Twelve bosons on Haldane's sphere at 2l = 7 with V₀ and V₂ repulsion

N = 12 bosons share the 8 orbitals of one Landau level on a sphere, a finite shell with l = 7/2. That is one flux quantum above the value 2l = (2/3) N − 2 of the Read–Rezayi ν = 3/2 state. With n_m the number of pairs of angular momentum 2l − m (m even), and Haldane's pseudopotentials V_m as coefficients,
H = n₀ + 0.25 n₂.
Bound the ground-state energy E.

Bounds are rounded outwards (lower ones down, upper ones up), and the certificate's constant down. Gaps come from the printed numbers.

The 4 numbers n_m ≥ 0 sum to 66. Spread evenly over the pair states they give 32.54, the mean energy of all 50,388 states. The occupations 40000800 of the L_z orbitals give E ≤ 24.40. An unrestricted condensate (60 ms) gives E ≤ 25.96. The best vector in 1,656 occupation states (50 ms) gives E ≤ 21.28. Gaps to the best upper bound are given as shares of the 11.26 gained below that mean.

Minimizing ⟨H⟩ over mean n_m, under conditions that every state obeys, bounds E from below. The rank-k density multipole has the square G_k = 12 + 2 Σ R_k(m) n_m ≥ 0, where the 6j symbol in R_k(m) = 8(−1)^m{7/2 7/2 7−m; 7/2 7/2 k} makes it a polynomial in x = (7 − m)(8 − m)/31.5 − 1: R₁ = x, R₂ = (63 x² + 2 x − 21)/40.
With G₁ alone, the minimum 15.25 has n₂ = 61 and n₄ = 5, where R₁ ≈ −0.048, −0.619 and G₁ = 0. Dually, with rounded multipliers, every V_m ≥ 0.2708 + 0.4375 R₁, and Σ R_k n_m ≥ −6, so E ≥ 66·0.2708 − 6·0.4375 ≥ 15.24.
With G₁ and G₂ alone, the minimum 20.75 has n₀ ≈ 14.16, n₂ = 343/13 and n₄ = 280/11, where R₂ ≈ 0.467, −0.524, 0.048 and G₁ = G₂ = 0. Dually, again with rounded multipliers, every V_m ≥ 0.3931 + 0.6517 R₁ + 0.2142 R₂, so E ≥ 66·0.3931 − 6·0.8659 ≥ 20.74.
Each row gives the bound, and the multipole that its minimum violates most, both from unrounded n_m.
conditions | E ≥ | gap | worst multipole | time
G_k, k ≤ 1 | 15.25 | 54% | G₂ = −51 | <1 ms
G_k, k ≤ 2 | 20.75 | 4.7% | all ≥ 0 | <1 ms

A rounded certificate for the full linear program subtracts
0.326 G₁ + 0.107 G₂
from H, leaving the constant −5.1960 and pair energies ≥ 0.3930. So E ≥ 66·0.3930 − 5.1960 ≥ 20.74. The best trial state's excess of 0.54 over that sits, by unrounded values, in G₂ (63%) and n₆ (35%), with the other 2% in smaller terms. The unrounded certificate, which isn't printed, proves the stronger 20.75.

In all, 20.75 ≤ E ≤ 21.28, with the lower bound from the unrounded certificate.

The mean n_m at each optimum, and the structure factor from all the unrounded n_m (uncertified):
m | x | spread evenly | linear program | best trial
0 | 0.78 | 27.50 | 14.16 | 13.98
2 | −0.05 | 20.17 | 26.38 | 29.20
4 | −0.62 | 12.83 | 25.45 | 18.55
6 | −0.94 | 5.50 | 0 | 4.27
G_k/12 for k = 1, …, 7, linear program: 0, 0, 3.15, 1.27, 2.58, 3.73, 1.97.
Best trial: 0.00, 0.26, 2.24, 2.24, 2.73, 2.96, 2.29.

With the same H and other fluxes:
2l | E ≥ | E ≤
5 | 28.39 | 29.08
6 | 24.16 | 24.64
7 | 20.75 | 21.28
8 | 18.12 | 18.72
The cusp E(6) + E(8) − 2E(7) lies between −0.28 and 1.86, which leaves its sign open.